Quantum bond vibrations in an acyclic C₁₃H₁₅⁺ skeleton

In a Su–Schrieffer–Heeger model without Coulomb terms, 12 π electrons in all, each of spin ½, move on 13 carbon atoms, bonded along 1–2–3–4–5–6–7–8–9, 3–12–13, 7–10–11. The one-electron matrix h has −t on each of the 12 bonds, and each t is the coordinate of its own untruncated oscillator, with the potential (t − 1)²/κ and the quantum ω. In units of an unstrained bond's hopping, κ = 0.4 and ω = 0.05. Enclose the ground energy E, counted from the free oscillators' zero-point energy.

Bounds are rounded outwards (lower ones down, upper ones up), and both terms of a bond's energy are rounded so as to lower it. The tables' gaps come from the printed numbers.

At t = 1, det(x + h) = x(x − 1)²(x + 1)²(x⁴ − 4x² + 1)(x⁴ − 6x² + 7). The occupied Hückel levels are −2.101, −1.932, −1.259, −1.000, −1.000, −0.518, which give −15.620. A Lewis structure that doubles 2–3, 4–5, 6–7, 8–9, 10–11, 12–13, at t = 1.4, gives E ≤ −6·2.4 = −14.4.

At any geometry the electrons' energy is at least −tr|X| − μ, with X = h − μ, and tr|X| ≤ tr(A + XA⁻¹X)/2 for every matrix A > 0. That is quadratic in the t's, so H lies above a set of softened harmonic oscillators. For μ = 0 and a diagonal A, each atom adds −A/2. A bond gains −ct², with c the mean of 1/A on its two atoms, and its ground energy is −c/(1 − κc) + (ω/2)(√(1 − κc) − 1).
A = 1.8, as in McClelland's bound, gives E ≥ −13·0.9 − 12(0.7143 + 0.003) = −20.3076. Better, take A = 1.4 on the four atoms with one bond, 1.8 on the seven atoms with two bonds and 2.2 on the two atoms with three bonds:
four bonds of type 1–2: c = 40/63, 1 − κc = 47/63, energy −0.8511 − 0.0035
two bonds of type 2–2: c = 5/9, 1 − κc = 7/9, energy −0.7143 − 0.003
six bonds of type 2–3: c = 50/99, 1 − κc = 79/99, energy −0.633 − 0.0027
So E ≥ −(4·1.4 + 7·1.8 + 2·2.2)/2 − 4·0.8546 − 2·0.7173 − 6·0.6357 = −19.9672.

From above, relaxing the bonds to t = 1 + κp, with p the bond order, moves the levels to −2.59, −2.38, −1.60, −1.35, −1.35, −0.71, at an elastic cost of 2.190. From the unrounded levels, that determinant gives E ≤ −17.795, and mixing in states with one phonon and one electron–hole pair gives E ≤ −17.809 (30 ms). The unrounded levels' HOMO–LUMO gap goes from 0.518 to 0.714. The tables give upper minus lower bound relative to the upper bound's gain over Hückel, here 2.189. The choice A = |X|, with μ at the Fermi level, makes the inequality exact at one geometry. At the relaxed one its diagonal is 1.24, 1.71, 1.88, 1.59, 1.63, 1.59, 1.88, 1.71, 1.24, 1.71, 1.24, 1.71, 1.24. The first two rows are worked above, and each later bound is a separate certificate with a full matrix A.
A | E ≥ | gap
a number | −20.3076 | 114%
by number of bonds | −19.9672 | 99%
|X| with every t ≈ 1.26 | −17.974 | 7.5%
|X| at the relaxed geometry | −17.861 | 2.4%
optimized (20 ms) | −17.860 | 2.3%

At the relaxed geometry the comparison potential touches the true one and is convex, so for classical nuclei that geometry is the global minimum (to 10⁻⁶ in energy). The optimized A leaves frequencies of 0.67, 0.71, 0.73, 0.73, 0.73, 0.76, 0.80, 0.86, 0.86, 0.86, 0.88, 0.89 times ω. Against the determinant it loses 0.065, 1.2% of that in the potential's minimum and 98.8% in zero-point energy, while the phonon admixture gains 0.014. Uncertified:
bonds | Hückel p | relaxed t | mean t in the lower bound
1–2, 8–9, 10–11, 12–13 | 0.86 | 1.35 | 1.35
2–3, 3–12, 7–8, 7–10 | 0.47 | 1.17 | 1.17
3–4, 6–7 | 0.61 | 1.25 | 1.25
4–5, 5–6 | 0.64 | 1.25 | 1.25

one change | range of relaxed t | E ≥, relaxed A | E ≥, optimized A | E ≤ | gap
ω = 0.03 | as above | −17.835 | −17.835 | −17.804 | 1.4%
ω = 0.3 | as above | −18.182 | −18.158 | −17.865 | 13%
ω = 0.5 | as above | −18.438 | −18.379 | −17.901 | 21%
ω = 1 | as above | −19.080 | −18.894 | −17.970 | 39%
κ = 0.1 | 1.05 to 1.09 | −16.179 | −16.179 | −16.164 | 2.8%
κ = 0.2 | 1.09 to 1.17 | −16.739 | −16.739 | −16.711 | 2.6%
κ = 0.3 | 1.13 to 1.26 | −17.299 | −17.299 | −17.259 | 2.4%
κ = 1.2 | 1.46 to 2.10 | unstable | −22.390 | −22.252 | 2.1%
κ = 1.5 | 1.54 to 2.38 | unstable | −24.132 | −23.937 | 2.3%